Ground state of 6 logarithmic charges on the interval (−1, 1) beside 3 fixed charges

6 classical unit charges move on the interval (−1, 1), with the pair energy −ln|x − x′|. Each also has the energy U(x) = −2 ln|x + 1| − (1/2) ln|x| − 3 ln|x − 1|, from a charge 2 fixed at −1, a charge 1/2 fixed at 0 and a charge 3 fixed at 1. Find the lowest energy E₀, and how many charges lie on each side of 0.

Bounds, including the cost of any other n, are rounded outwards (lower ones down, upper ones up). Gaps come from the printed bounds.

With the order fixed, and the number n of charges left of 0, every term is convex, so the energy lies above its tangent plane and a stationary point is that sector's minimum. Following Stieltjes, let y = Π(x − x_i). The force on x_i from the other mobile charges is y″/(2y′), and must equal U′ = −2/(x + 1) − (1/2)/x − 3/(x − 1). So (x³ − x)y″ + (11x² + 2x − 1)y′ vanishes at all 6 zeros of y, and is a multiple of y. The leading power fixes the factor as 96x + λ, with λ still free.

Moving 96xy to the left leaves a tridiagonal eigenvalue problem for λ:
1 ↦ −96x
x ↦ −85x² + 2x − 1
x² ↦ −72x³ + 4x² − 4x
x³ ↦ −57x⁴ + 6x³ − 9x²
x⁴ ↦ −40x⁵ + 8x⁴ − 16x³
x⁵ ↦ −21x⁶ + 10x⁵ − 25x⁴
x⁶ ↦ 12x⁶ − 36x⁵
The leading minors of λ minus this matrix, by the three-term recursion, are
λ
λ² − 2λ − 96
λ³ − 6λ² − 428λ + 384
λ⁴ − 12λ³ − 1040λ² + 4248λ + 59904
λ⁵ − 20λ⁴ − 1856λ³ + 18040λ² + 416256λ − 829440
λ⁶ − 30λ⁵ − 2656λ⁴ + 48600λ³ + 1275856λ² − 9240000λ − 51609600
λ⁷ − 42λ⁶ − 3052λ⁵ + 95592λ⁴ + 2095792λ³ − 38188512λ² − 255419136λ + 1246371840

The last has 7 real roots. Each gives a y with a different n, as isolating its zeros in interval arithmetic shows, so every sector is covered. Σx and E use the unrounded zeros.
λ | Σx | zeros | n | E, at least
−43.863 | −2.66 | −0.875, −0.721, −0.535, −0.338, −0.158, −0.033 | 6 | 22.9190
−24.103 | −1.719 | −0.857, −0.68, −0.467, −0.244, −0.059, 0.588 | 5 | 17.7761
−8.475 | −0.975 | −0.838, −0.636, −0.391, −0.135, 0.362, 0.663 | 4 | 15.4715
3.47 | −0.406 | −0.819, −0.592, −0.307, 0.168, 0.443, 0.701 | 3 | 15.255139
18.062 | 0.289 | −0.789, −0.513, 0.07, 0.274, 0.51, 0.736 | 2 | 16.9984
37.111 | 1.196 | −0.723, 0.037, 0.174, 0.365, 0.573, 0.77 | 1 | 21.3463
59.797 | 2.276 | 0.024, 0.118, 0.265, 0.443, 0.627, 0.8 | 0 | 29.0027
Each sector attains its E, so 15.255139 ≤ E₀ ≤ 15.255140, with n = 3. Any other n costs at least 0.21 more. For n = 3, y ≈ x⁶ + 0.4062x⁵ − 0.8337x⁴ − 0.2444x³ + 0.1767x² + 0.02698x − 0.007775.

Cluster bounds, for comparison. Averaging over all subsets of m charges, E is 30/(m(m − 1)) times the mean energy of a subset in the weaker field tU, with t = (m − 1)/5. The same equation gives a subset's minimum. The last column is the gap per pair, relative to the unit coupling.
m | t | best positions | minimum | factor | lower bound | gap
2 | 1/5 | −0.696, 0.527 | 0.33819 | 15 | 5.072 | 68%
3 | 2/5 | −0.776, −0.251, 0.573 | 2.10604 | 5 | 10.530 | 32%
4 | 3/5 | −0.787, −0.398, 0.239, 0.656 | 5.09564 | 5/2 | 12.739 | 17%
5 | 4/5 | −0.818, −0.55, −0.221, 0.315, 0.661 | 9.43497 | 3/2 | 14.152 | 7.4%